Relaxation of a shock in a biased exclusion process with up to 2 particles a site

A particle hops from a site with a to a neighbour with b at rate u(a)v(b) times 4/5 to the right and 1/5 to the left, where u(1…2) = 3, 2 and v(0…1) = 3, 4. Detailed balance makes minus the generator similar to a symmetric H = Σhᵢ on the infinite chain. Bound Δ, the infimum of its positive spectrum over finite changes to the empty chain, the full chain and the kink that is empty on the left and full on the right.

All bounds are rounded outwards (lower ones down, upper ones up). The percentage width comes from the printed bounds, as does the percentage after “more than”, which is rounded up.

By occupations, minus the generator has these nonzero blocks on one bond:
01 10: [[9,−9], [−36,36]]/5, eigenvalues 0, 9
02 11 20: [[6,−6,0], [−48,60,−12], [0,−24,24]]/5, characteristic polynomial x(25x² − 450x + 1368), eigenvalues 0, (45 − 3√73)/5, (45 + 3√73)/5
12 21: [[8,−8], [−32,32]]/5, eigenvalues 0, 8
The largest eigenvalue of any block is at most 71/5. The slowest blocks on two bonds are
001 010 100: [[9,−9,0], [−36,45,−9], [0,−36,36]]/5, eigenvalues 0, 27/5, 63/5
002 011 020 101 110 200: [[6,−6,0,0,0,0], [−48,69,−12,−9,0,0], [0,−24,30,0,−6,0], [0,−36,0,45,−9,0], [0,0,−48,−36,96,−12], [0,0,0,0,−24,24]]/5, eigenvalues 0, 3.06, 4.78, 7.85, 16.2, …
012 021 102 111 120 201 210: [[17,−8,−9,0,0,0,0], [−32,38,0,−6,0,0,0], [−36,0,42,−6,0,0,0], [0,−48,−48,120,−12,−12,0], [0,0,0,−24,32,0,−8], [0,0,0,−24,0,33,−9], [0,0,0,0,−32,−36,68]]/5, eigenvalues 0, 3.18, 6.49, 7.90, 10.2, …
022 112 121 202 211 220: [[6,−6,0,0,0,0], [−48,68,−8,−12,0,0], [0,−32,40,0,−8,0], [0,−24,0,30,−6,0], [0,0,−32,−48,92,−12], [0,0,0,0,−24,24]]/5, eigenvalues 0, 3.00, 4.77, 7.29, 15.9, …
122 212 221: [[8,−8,0], [−32,40,−8], [0,−32,32]]/5, eigenvalues 0, 24/5, 56/5

Upper bounds. A lone particle or hole has the band w(1 − (4/5)cos k), with w = 9 or 8, so Δ ≤ 8/5. A kink's sector has exactly one zero mode, so by min–max the second level of any truncation is at least Δ. The configurations …0022…, …001122…, …0010122…, …002022…, …0012122… give [[6,−6,0,0,0], [−48,77,−9,−12,−8], [0,−36,62,0,0], [0,−24,0,36,0], [0,−32,0,0,57]]/5, whose lowest level is about 0.204 and whose second is at most 5.82. A droplet, a few particles in the empty chain or holes in the full one, has no zero mode, so its first level counts. It is taken up to translation, at k = 0. Keeping more and more configurations:
sector of | configurations kept | Δ ≤ | seconds, including any abandoned larger truncations
…0022… | 5, 19, 147 | 5.82, 2.99, 1.88 | 0.7
…00122… | 6, 22, 164 | 6.23, 3.58, 2.17 | 0.7
…00200… | 3, 5, 9, 15, 31 | 2.87, 2.64, 2.59, 2.58, 2.58 | 0.05
…002100… | 8, 19, 53, 134, 526 | 3.96, 3.44, 3.36, 3.36, 3.36 | 1
…22022… | 3, 5, 9, 15, 31 | 2.75, 2.52, 2.46, 2.46, 2.46 | 0.04
…220122… | 8, 19, 53, 134, 526 | 3.67, 3.29, 3.22, 3.21, 3.21 | 1

Lower bounds. Let εₘ be the least nonzero level of m consecutive terms with open ends. Terms more than 1 apart commute, so their products are ≥ 0, and ‖h‖ ≤ 71/5. Squaring the block and adding its translates, as Knabe did, then gives Δ ≥ (mεₘ − 71/5)/(m − 1), which no length below makes positive. Gosset and Mozgunov's weights j(m + 1 − j) on the terms give (28/27)(ε₆ − 213/140) at m = 6. More flexibly, a semidefinite program makes Σᵢⱼhᵢhⱼ/(m − |i − j|) − γΣhᵢ/m + Y⊗1 − 1⊗Y ≥ 0 on the block, where Y acts on the excited states of m − 1 terms, within each class of strings that they connect. Over all translates Y cancels and only distant products are missing, so H² ≥ γH and Δ ≥ γ.
m | largest matrix | εₘ ≥ | particles in it | Gosset–Mozgunov | unknowns in Y | γ | seconds
2 | 7 | 2.999 | 4 | none | 5 | 1.26 | 0.03
3 | 19 | 2.505 | 4 | none | 57 | 1.576 | 0.07
4 | 51 | 2.245 | 6 | none | 513 | 1.59999 | 0.4
5 | 141 | 2.088 | 6 | 0.065 | – | not run | 0.05
6 | 393 | 1.975 | 8 | 0.470 | – | not run | 0.5

What mattered at m = 4. Each version of that inequality is limited by a worst block state (uncertified), whose products at distance 0, 1, … add up to about the best γ, in units of its energy. With Y = 0 it has 20, 38, 31, 11% of its energy on successive terms, whereas Y forces equal shares.
version | % of its energy in the leading parts of h, by particles n on the bond | products by distance | γ
Y = 0 | n = 3: 65, n = 2: 35 | 6.953, −6.002, 0.0001, ≈0 | 0.950
no products beyond distance 1 | n = 3: 54, n = 2: 29, n = 1: 17 | 7.271, −5.706 | 1.565
full | n = 3: 100 | 8.000, −6.400, ≈0, ≈0 | 1.59999

So 1.59999 ≤ Δ ≤ 8/5, a width of under 0.001% of the upper bound. No kink or droplet has a positive level more than 0.00063% below the lower of the lone particle's and hole's bands.